Three electrons in a double well, in one dimension

Three electrons (ħ = m = 1) move in the continuum on the whole line, in the potential v(x) = −5 exp(−(x + 1)²) − 4 exp(−(x − 1)²). They have the softened Coulomb repulsion w(r) = 1/√(r² + 0.25). E is the lowest doublet, and E′ the lowest quartet.

Bounds, including those on v, orbital energies and Onsager's cost, are rounded outwards (lower ones down, upper ones up). Gaps and the percentage recovered come from the printed numbers.

Cutting the line at ±8 with Neumann conditions can only lower E, and v ≥ −0.001 outside. With one, two or three electrons out there, their repulsion dropped and the rest bounded as below, the energy is at least −6.673 − 0.001 = −6.674, −3.912 − 2 × 0.001 = −3.914 or −3 × 0.001 = −0.003. So a lower bound for |x| < 8 holds on the whole line, up to −6.674.

Inside the cuts, orbitals 1 to 4 have energies of at least −3.912, −3.001, −1.641, −0.529. Dropping w gives E ≥ −2 × 3.912 − 3.001 = −10.825.

Onsager: w is positive definite, so the three electrons with countercharges 1.4 and 1 at −1 and 1 have energy ≥ 0, self-terms included. In place of their repulsion, v gains 1.4w(|x + 1|) + w(|x − 1|), at a cost of ½(3 + 1.4² + 1²)w(0) + 1.4w(2) ≤ 6.640. The new levels inside the cuts give E ≥ −2 × 1.273 − 0.622 − 6.640 = −9.808, recovering 39% of w's effect (about 2.60).

A preliminary trial state gives E ≤ −8.22. Bazley's inequality w ≥ P[P(w + c)⁻¹P]⁻¹P − c holds for any projection P and shift c > 0. If P keeps the orbital products with energy under the cutoff −8.22 + 3c, all others stay at or above −8.22, and a finite matrix gives the bound. Projected singly, the pairs in the orbitals (1,1,2), even or odd under exchange, would trade means for harmonic means:
pair | number | ⟨w⟩ | 1/⟨1/(w + 0.3)⟩ − 0.3
(1,1) even | 1 | 1.303 | 1.132
(1,2) odd | 1.5 | 0.810 − 0.188 ≈ 0.622 | 0.566
(1,2) even | 0.5 | 0.810 + 0.188 ≈ 0.998 | 0.799
First order is about −10.825 + 1.303 + 1.5 × 0.622 + 0.5 × 0.998 ≈ −8.090. The cutoff −7.32 keeps 13 doublets and gives −8.299. The best trial state's main configurations in the first eight orbitals have these uncertified weights.
orbitals | energy | in that matrix's lowest state | in the best trial state
(1,1,2) | −2 × 3.912 − 3.001 = −10.825 | 0.9524 | 0.9429
(1,1,3) | −2 × 3.912 − 1.641 = −9.465 | 0.0247 | 0.0266
(1,2,3) | −3.912 − 3.001 − 1.641 = −8.554 | 0.0133 | 0.0143
(1,1,4) | −2 × 3.912 − 0.529 = −8.353 | 0.0067 | 0.0084
(1,2,4) | −3.912 − 3.001 − 0.529 = −7.442 | 0.0016 | 0.0024
(2,3,3) | −3.001 − 2 × 1.641 = −6.283 | left out | 0.0016
(2,2,3) | −2 × 3.001 − 1.641 = −7.643 | 0.0006 | 0.0009
all others | – | 0.0007 | 0.0029

Rayleigh–Ritz with walls at ±8 gives upper bounds, and gaps are relative to w's effect, 2.60.
c | cutoff | Neumann states | lower | upper | gap | time
0.3 | −7.32 | 13 | −8.299 | −8.206 | 3.6% | 40 ms
1 | −5.22 | 51 | −8.250 | −8.218 | 1.2% | 50 ms
2 | −2.22 | 222 | −8.2337 | −8.2243 | 0.36% | 90 ms
3 | 0.78 | 636 | −8.2296 | −8.2258 | 0.15% | 0.28 s
With fewer states, Neumann cuts at ±2 give −8.758 inside but only −8.761 outside, and walls there give −7.665. Neumann cuts at ±3 give −8.238 inside and −6.767 outside, and walls there give −8.216. Altogether −8.2296 ≤ E ≤ −8.2258.

The same method encloses the other state.
state | bound without w (inside the cuts) | main orbitals and weight | lower | upper | minus E
lowest quartet | −8.554 | (1,2,3), 97% | −6.56955 | −6.56883 | [1.65625, 1.66077]

Other repulsions give:
w | E | E′ − E
0.1/√(r² + 0.25) | [−10.55225, −10.55212] | [2.20369, 2.20391]
0.25/√(r² + 0.25) | [−10.15021, −10.14960] | [2.10530, 2.10633]
0.5/√(r² + 0.25) | [−9.4944, −9.4926] | [1.9481, 1.9512]
1.5/√(r² + 0.25) | [−7.026, −7.014] | [0.974, 1.396]